Charge transfer with five strictly correlated electrons on 9 sites of a triangular lattice

A finite lattice model has five electrons, at most one per site. Along two unit vectors at 60°, the sites are A (0,0), B (0,1), C (1,1), D (2,1), E (1,2), F (2,2), G (0,3), H (1,3), J (0,4):

  A
   B C D
      E F
     G H
      J

The Coulomb pair energy 60/r is rounded to w = 60, 35, 30, 23, 20, 17, 17, 15 at squared distances r² = 1, 3, 4, 7, 9, 12, 13, 16. For 0 ≤ x ≤ 0.7 the mean occupations are ρ = A 0.2 + x, B 0.3, C 0.6, D 1 − x, E 0.6, F 1 − x, G 0.4, H 0.6, J 0.3 + x. A plan is a mixture of configurations (lists of occupied sites) with these means, and V(x) is the least mean repulsion of any plan.

The pair energies are
   B  C  D  E  F  G  H  J
A 60 35 23 23 17 20 17 15
B    60 30 35 23 30 23 20
C       60 60 35 35 30 23
D          60 60 30 35 23
E             60 60 60 35
F                35 60 30
G                   60 60
H                      60

Lower bounds. For a potential u on the sites, let c be the least of repulsion minus summed u over the 126 configurations. Averaging over a plan gives V(x) ≥ c + Σ u_i ρ_i(x), a line of slope u_A + u_J − u_D − u_F. Each u below is optimal at the stated x, and a configuration that attains c is in brackets.
1. At x = 0, u = (0, 31, 101, 119, 144, 113, 68, 95, 25) has c = 403 − 459 = −56 (ACDEH) and Σuρ = 480 − 207x, so V ≥ 424 − 207x.
2. At x = 0.7, u = (0, 30, 40, 33, 75, 24, 55, 57, 33) has c = 324 − 171 = 153 (ABDEJ) and Σuρ = 201.1 − 24x, so V ≥ 354.1 − 24x.
3. Lines 1 and 2 cross at x ≈ 0.38, where u = (0, 30, 84, 96, 114, 95, 76, 101, 52) has c = 345 − 357 = −12 (ACDGH) and Σuρ = 425.4 − 139x, so V ≥ 413.4 − 139x.
4. Lines 1 and 3 cross at x ≈ 0.16, where u = (0, 30, 88, 101, 126, 95, 68, 100, 36) has c = 403 − 415 = −12 (ACDEH) and Σuρ = 431.4 − 160x, so V ≥ 419.4 − 160x.
5. Lines 2 and 3 cross at x ≈ 0.52, where u = (0, 30, 47, 40, 77, 39, 49, 64, 25) has c = 328 − 183 = 145 (ABDGH) and Σuρ = 227.9 − 54x, so V ≥ 372.9 − 54x.
6. Lines 1 and 4 cross at x ≈ 0.10, where u = (0, 30, 100, 118, 143, 112, 68, 95, 26) has c = 403 − 456 = −53 (ACDEH) and Σuρ = 476.8 − 204x, so V ≥ 423.8 − 204x.
7. Lines 3 and 4 cross at x ≈ 0.29, where u = (0, 30, 84, 97, 122, 95, 68, 100, 36) has c = 372 − 376 = −4 (ACDFH) and Σuρ = 422.6 − 156x, so V ≥ 418.6 − 156x.
8. Lines 3 and 5 cross at x ≈ 0.48, where u = (0, 30, 80, 86, 110, 85, 82, 97, 58) has c = 345 − 345 = 0 (ACDGH) and Σuρ = 402.4 − 113x, so V ≥ 402.4 − 113x.
9. Lines 2 and 5 cross at x ≈ 0.63, where u = (0, 30, 45, 38, 75, 32, 47, 57, 25) has c = 324 − 168 = 156 (ABDEJ) and Σuρ = 211.5 − 45x, so V ≥ 367.5 − 45x.
10. Lines 3 and 7 cross at x ≈ 0.31, where u = (0, 30, 84, 97, 114, 95, 75, 100, 51) has c = 345 − 356 = −11 (ACDGH) and Σuρ = 425.1 − 141x, so V ≥ 414.1 − 141x.
11. Lines 3 and 8 cross at x ≈ 0.42, where u = (0, 30, 80, 92, 110, 91, 76, 97, 52) has c = 345 − 345 = 0 (ACDGH) and Σuρ = 410.2 − 131x, so V ≥ 410.2 − 131x.
12. Lines 2 and 9 cross at x ≈ 0.64, where u = (0, 30, 40, 33, 75, 27, 52, 57, 30) has c = 324 − 168 = 156 (ABDEJ) and Σuρ = 202 − 30x, so V ≥ 358 − 30x.

Upper bounds. At both ends, and wherever the highest line changes, a plan attains it:
x = 0: 0.3 CDFGH + 0.2 BDEFH + 0.2 CDEFJ + 0.1 ACDFH + 0.1 ADEFG + 0.1 BDEFJ costs 0.3·440 + 0.2·446 + 0.2·446 + 0.1·372 + 0.1·388 + 0.1·376 = 424.
Lines 1 and 6, x = 0.2/3 = 1/15: 11/30 CDFGH + 0.3 BDEFJ + 1/15 ACDEH + 1/15 ACEFH + 1/15 ADEFH + 1/15 CDEFJ + 1/30 ACDFH + 1/30 ADEFG costs (11/30)·440 + 0.3·376 + (1/15)·403 + (1/15)·397 + (1/15)·415 + (1/15)·446 + (1/30)·372 + (1/30)·388 = 410.2.
Lines 6 and 4, x = 4.4/44 = 0.1: 0.4 CDFGH + 0.3 BDEFJ + 0.1 ACDEH + 0.1 ACEFH + 0.1 ADEFJ costs 0.4·440 + 0.3·376 + 0.1·403 + 0.1·397 + 0.1·346 = 403.4.
Lines 4 and 7, x = 0.8/4 = 0.2: 0.3 CDFGH + 0.2 BDEFJ + 0.1 ACDGH + 0.1 ACEFH + 0.1 ACEFJ + 0.1 ADEFJ + 0.1 BDEHJ costs 0.3·440 + 0.2·376 + 0.1·345 + 0.1·397 + 0.1·333 + 0.1·346 + 0.1·381 = 387.4.
Lines 7 and 10, x = 4.5/15 = 0.3: 0.3 ACEFJ + 0.2 BDEHJ + 0.2 CDFGH + 0.1 ACDGH + 0.1 ADEFJ + 0.1 BDFGH costs 0.3·333 + 0.2·381 + 0.2·440 + 0.1·345 + 0.1·346 + 0.1·386 = 371.8.
Lines 10 and 3, x = 0.7/2 = 0.35: 0.35 ACEFJ + 0.15 BDEHJ + 0.15 BDFGH + 0.1 ACDGH + 0.1 ADEHJ + 0.1 CDFGH + 0.05 CDFGJ costs 0.35·333 + 0.15·381 + 0.15·386 + 0.1·345 + 0.1·351 + 0.1·440 + 0.05·391 = 364.75.
Lines 3 and 11, x = 3.2/8 = 0.4: 0.3 ACEFJ + 0.2 BDEHJ + 0.1 ACDGH + 0.1 ACFGH + 0.1 ADEHJ + 0.1 BDFGH + 0.1 CDFGJ costs 0.3·333 + 0.2·381 + 0.1·345 + 0.1·344 + 0.1·351 + 0.1·386 + 0.1·391 = 357.8.
Lines 11 and 8, x = 7.8/18 = 13/30: 4/15 ACEFJ + 7/30 BDEHJ + 1/6 ACFGH + 0.1 ACDGH + 0.1 ADEHJ + 1/15 BDFGJ + 1/15 CDFGJ costs (4/15)·333 + (7/30)·381 + (1/6)·344 + 0.1·345 + 0.1·351 + (1/15)·341 + (1/15)·391 = 10603/30.
Lines 8 and 5, x = 29.5/59 = 0.5: 0.3 BDEHJ + 0.2 ACEFJ + 0.2 ACFGJ + 0.1 ACDGH + 0.1 ACFGH + 0.1 ADEHJ costs 0.3·381 + 0.2·333 + 0.2·305 + 0.1·345 + 0.1·344 + 0.1·351 = 345.9.
Lines 5 and 9, x = 5.4/9 = 0.6: 0.3 ACFGJ + 0.2 ACEHJ + 0.2 BDEHJ + 0.1 ABDGH + 0.1 ACEFJ + 0.1 ADEHJ costs 0.3·305 + 0.2·358 + 0.2·381 + 0.1·328 + 0.1·333 + 0.1·351 = 340.5.
Lines 9 and 12, x = 9.5/15 = 19/30: 1/3 ACFGJ + 4/15 ACEHJ + 1/6 BDEHJ + 0.1 ADEHJ + 1/15 ABDGH + 1/30 ABDEJ + 1/30 ABEFJ costs (1/3)·305 + (4/15)·358 + (1/6)·381 + 0.1·351 + (1/15)·328 + (1/30)·324 + (1/30)·318 = 339.
Lines 12 and 2, x = 3.9/6 = 0.65: 0.35 ACFGJ + 0.25 ACEHJ + 0.15 BDEHJ + 0.1 ADEHJ + 0.05 ABDEJ + 0.05 ABDGH + 0.05 ABEHJ costs 0.35·305 + 0.25·358 + 0.15·381 + 0.1·351 + 0.05·324 + 0.05·328 + 0.05·348 = 338.5.
x = 0.7: 0.3 ACEHJ + 0.3 ACFGJ + 0.1 ABDHJ + 0.1 ABEHJ + 0.1 ADEGJ + 0.1 BDEHJ costs 0.3·358 + 0.3·305 + 0.1·306 + 0.1·348 + 0.1·349 + 0.1·381 = 337.3.
Mixing neighbouring plans attains it in between, so V is exact throughout. Its greatest sag below its end-to-end chord is 16.9, and relative to that the largest gap was 91% with 2 lines, 20% with 3 or 4, 8.2% with 5 to 7, 1.4% with 8, 1.1% with 9 or 10 and 0.42% with 11.

At a kink two potentials are optimal, so their difference stops a combination of counts n from fluctuating:
x | slope | in every optimal plan
1/15 | −207 → −204 | 2n(J) + n(AGH) = 2
0.1 | −204 → −160 | 27n(J) + 22n(H) + 17n(ABG) + 5n(C) = 44, and also n(CJ) = 1
0.2 | −160 → −156 | n(CDE) = 2
0.3 | −156 → −141 | 15n(J) + 7n(G) − 8n(E) = 7, and also n(GJ) = 1
0.35 | −141 → −139 | n(GHJ) − n(D) = 1
0.4 | −139 → −131 | n(ABGJ) = 2
13/30 | −131 → −113 | n(GJ) − n(DF) = 0
0.5 | −113 → −54 | 33n(AB) − 13n(DF) = 20
0.6 | −54 → −45 | 2n(ABJ) − 5n(FH) = −1
19/30 | −45 → −30 | n(GJ) − n(CDF) = 0
0.65 | −30 → −24 | n(GJ) − n(F) = 1
For any bias b between −113 and −54, V(x) − bx is least at x = 0.5.